Moments of a positive wave function for a sextic potential in three dimensions

(a) A particle in three dimensions has H = −∇² + V with V = r⁶ + r⁴ − 2r² (ħ²/2m = 1). E₀ is its lowest energy. Enclose E₀ by the method of Handy and Bessis, with no trial state.
(b) As in (a), with V = r⁶ + 4r⁴ − 2r².

Bounds are rounded outwards (lower ones down, upper ones up). Gaps and percentages come from the rounded numbers as printed.

(a) The ground state has no node, so work among radial states. Here ∇²ψ = ψ″ + 2ψ′/r, with weight r².

The lowest eigenfunction ψ is positive, so μₙ = (r²ⁿ e^(−r⁴/4 − r²/4), ψ) are moments of a positive measure; set μ₀ = 1. Moving H onto the test function gives Eμₙ = (H(r²ⁿ e^(−r⁴/4 − r²/4)), ψ), which fixes each next moment.

Eμ₀ = 3μ₀/2 + 11μ₁/4 gives μ₁ = (4E − 6)/11. Now μ₁ ≥ 0, that is E ≥ 1.5.

Eμ₁ = −6μ₀ + 7μ₁/2 + 27μ₂/4 gives μ₂ = (16E² − 80E + 348)/297. By Cauchy–Schwarz, μ₀μ₂ − μ₁² ≥ 0, that is −32E² + 52E + 357 ≥ 0. Its real zeros are near −2.63 and 4.2500. It is negative for E ≥ 4.26, so E₀ < 4.26.

Eμ₂ = −20μ₁ + 11μ₂/2 + 43μ₃/4 gives μ₃ = (64E³ − 672E² + 11792E − 20616)/12771. By Cauchy–Schwarz, μ₁μ₃ − μ₂² ≥ 0, that is −128E⁴ + 848E³ + 19636E² − 54456E − 58365 ≥ 0. Its real zeros are near −10.8, −0.832, 3.4034 and 14.9. It is negative on [1.5, 3.4], so E₀ > 3.4.

So 3.40 ≤ E₀ ≤ 4.26, a gap of 20% of the zero-point energy (4.31). Numerically (uncertified) E₀ ≈ 3.675. On the same scale the lower bounds 1.50 and 3.40 miss it by 50% and 6.4%, and the upper by 14%.

(b) The lowest eigenfunction ψ is positive, so μₙ = (r²ⁿ e^(−r⁴/4 − r²), ψ) are moments of a positive measure; set μ₀ = 1. Moving H onto the test function gives Eμₙ = (H(r²ⁿ e^(−r⁴/4 − r²)), ψ), which fixes each next moment.

Eμ₀ = 6μ₀ − μ₁ gives μ₁ = 6 − E. Now μ₁ ≥ 0, that is E ≤ 6.

Eμ₁ = −6μ₀ + 14μ₁ + 3μ₂ gives μ₂ = (−E² + 20E − 78)/3. By Cauchy–Schwarz, μ₀μ₂ − μ₁² ≥ 0, that is −2E² + 28E − 93 ≥ 0. Its real zeros are near 5.41886 and 8.58. It is negative for E ≤ 5.418, so E₀ > 5.418.

Eμ₂ = −20μ₁ + 22μ₂ + 7μ₃ gives μ₃ = (−E³ + 42E² − 578E + 2076)/21. By Cauchy–Schwarz, μ₁μ₃ − μ₂² ≥ 0, that is −2E⁴ + 68E³ − 701E² + 2604E − 2610 ≥ 0. Its real zeros are near 1.57, 5.463303, 8.05 and 18.9. It is negative on [5.4634, 6], so E₀ < 5.4634.

Eμ₃ = −42μ₂ + 30μ₃ + 11μ₄ gives μ₄ = (−E⁴ + 72E³ − 2132E² + 25296E − 85212)/231. By Cauchy–Schwarz, μ₂μ₄ − μ₃² ≥ 0, that is −2E⁶ + 140E⁵ − 3285E⁴ + 32440E³ − 145576E² + 328560E − 440892 ≥ 0. Its real zeros are near 5.454346, 9.22, 18.8 and 34.0. It is negative on [5.418, 5.4543], so E₀ > 5.4543.

So 5.4543 ≤ E₀ ≤ 5.4634, a gap of 0.16% of the zero-point energy (5.69). Numerically (uncertified) E₀ ≈ 5.45618. On the same scale the lower bounds 5.4180 and 5.4543 miss it by 0.67% and 0.033%, and the upper bounds 6.0000 and 5.4634 by 9.6% and 0.13%.